Flux 0 or π in the spinless t–V model on a chain with four-rings and five sites per cell

Spinless fermions move on an infinite one-dimensional lattice with sites A, B, C, D and E in each cell. Each cell's bonds, with the far end's cell offset in brackets, are of four types:
  α: A–D, D–E
  β: B–C
  γ: C–D
  δ: B–C(1), C–B(1)
Coordination numbers are 1 for A and E, 3 for B and D, and 4 for C.

  H = Σ_bonds [−t T_ij + V n_i n_j],

with T_ij = c†_i c_j + h.c. and n_i = c†_i c_i. Here t = 1 and V = −0.5. In a second model t has the opposite sign on D–E and B–C(1), in every cell. Which has the lower ground-state energy per site e, at n = 1/10, 1/5, 2/5, 3/5 and 4/5 fermions per site?

Bounds are rounded outwards (lower ones down, upper ones up). Gaps come from the printed numbers.

Only the product of signs around a ring matters. The mean diagonal element of the k-th power of the matrix −t_ij sums closed walks of k steps. For k = 2 to 6 it is 2.4, 0, 13.6, 0 and 100.8 in the first model, and 2.4, 0, 10.4, 0 and 52.8 in the second, so rings of four sites tell them apart.

Lower bounds come from Anderson's argument. In a symmetry-averaged state equivalent terms have equal means, so one cell of H − μ Σ n_i has the same mean as any cluster operator h with the same total coefficient for each type of term. That mean is at least the lowest level of h over all particle numbers. The equivalent sites are A ~ E. In the second model the symmetries may change signs of c, so within a type a hopping on a reversed bond counts with a minus sign. The coefficients are optimized on the sites A0 B0 C0 D0 E0 B1, and then on B0 C0 B1 C1 A2 B2 C2 D2 E2 B3 C3 B4 C4, in 2 s a point. Sites are named by position, so B1 is site B of cell 1. Upper bounds are from matrix-product states of bond dimension up to 56. The gap between the two is given relative to the energy that the upper bound gains over uncorrelated sites, filled at random.

For the first model at n = 2/5, with sites numbered from 1 as listed, the coefficients on six sites, at μ = −0.79, round to
  h = −2(T_14 + T_45)/2 − T_23 − T_34 − 2 T_36 − (n_1 n_4 + n_4 n_5)/2 − 0.5 n_2 n_3 − 0.5 n_3 n_4 − n_3 n_6 + 1.58(n_1 + n_5)/2 + 0.26 n_2 + 0.53 n_6 + 0.79 n_3 + 0.79 n_4.
With 0, 1, 2, … fermions the lowest levels are about 0.00, −1.87, −2.519, −2.521, −2.02, −0.88, 0.95. The proved minimum gives e ≥ [−2.5215 − 0.79 × 2]/5 = −0.8203. A separate certificate, not shown, has less rounded coefficients, and its own minimum over all particle numbers gives −0.8201.

The table's other lower bounds, including all those on 13 sites, come from separate certificates that are not shown. Unless stated otherwise, what follows uses the better lower bound in each row.
n | model | lower bound, 6 sites | lower bound, 13 sites | upper bound | uncorrelated sites | gap
1/10 | first | −0.3201 | −0.2809 | −0.2664 | −0.0060 | 5.6%
1/10 | second | −0.3201 | −0.2566 | −0.2468 | −0.0060 | 4.1%
1/5 | first | −0.5518 | −0.4677 | −0.4548 | −0.0240 | 3.0%
1/5 | second | −0.5518 | −0.4694 | −0.4589 | −0.0240 | 2.4%
2/5 | first | −0.8201 | −0.7173 | −0.6985 | −0.0960 | 3.1%
2/5 | second | −0.8201 | −0.7426 | −0.7342 | −0.0960 | 1.3%
3/5 | first | −0.8932 | −0.7904 | −0.7742 | −0.2160 | 2.9%
3/5 | second | −0.8932 | −0.8074 | −0.7917 | −0.2160 | 2.7%
4/5 | first | −0.8457 | −0.7870 | −0.7778 | −0.3840 | 2.3%
4/5 | second | −0.8457 | −0.7719 | −0.7634 | −0.3840 | 2.2%

The second energy minus the first lies, at
  n = 1/10: between −0.2566 + 0.2664 = 0.0098 and −0.2468 + 0.2809 = 0.0341, so the first model is lower.
  n = 1/5: between −0.4694 + 0.4548 = −0.0146 and −0.4589 + 0.4677 = 0.0088, so these bounds do not decide. The trial energies differ by −0.0041.
  n = 2/5: between −0.7426 + 0.6985 = −0.0441 and −0.7342 + 0.7173 = −0.0169, so the second model is lower.
  n = 3/5: between −0.8074 + 0.7742 = −0.0332 and −0.7917 + 0.7904 = −0.0013, so the second model is lower.
  n = 4/5: between −0.7719 + 0.7778 = 0.0059 and −0.7634 + 0.7870 = 0.0236, so the first model is lower.
The 6-site bound has no ring in it, so it cannot tell the models apart. By continuity the two energies cross between n = 1/10 and 2/5, and between n = 3/5 and 4/5.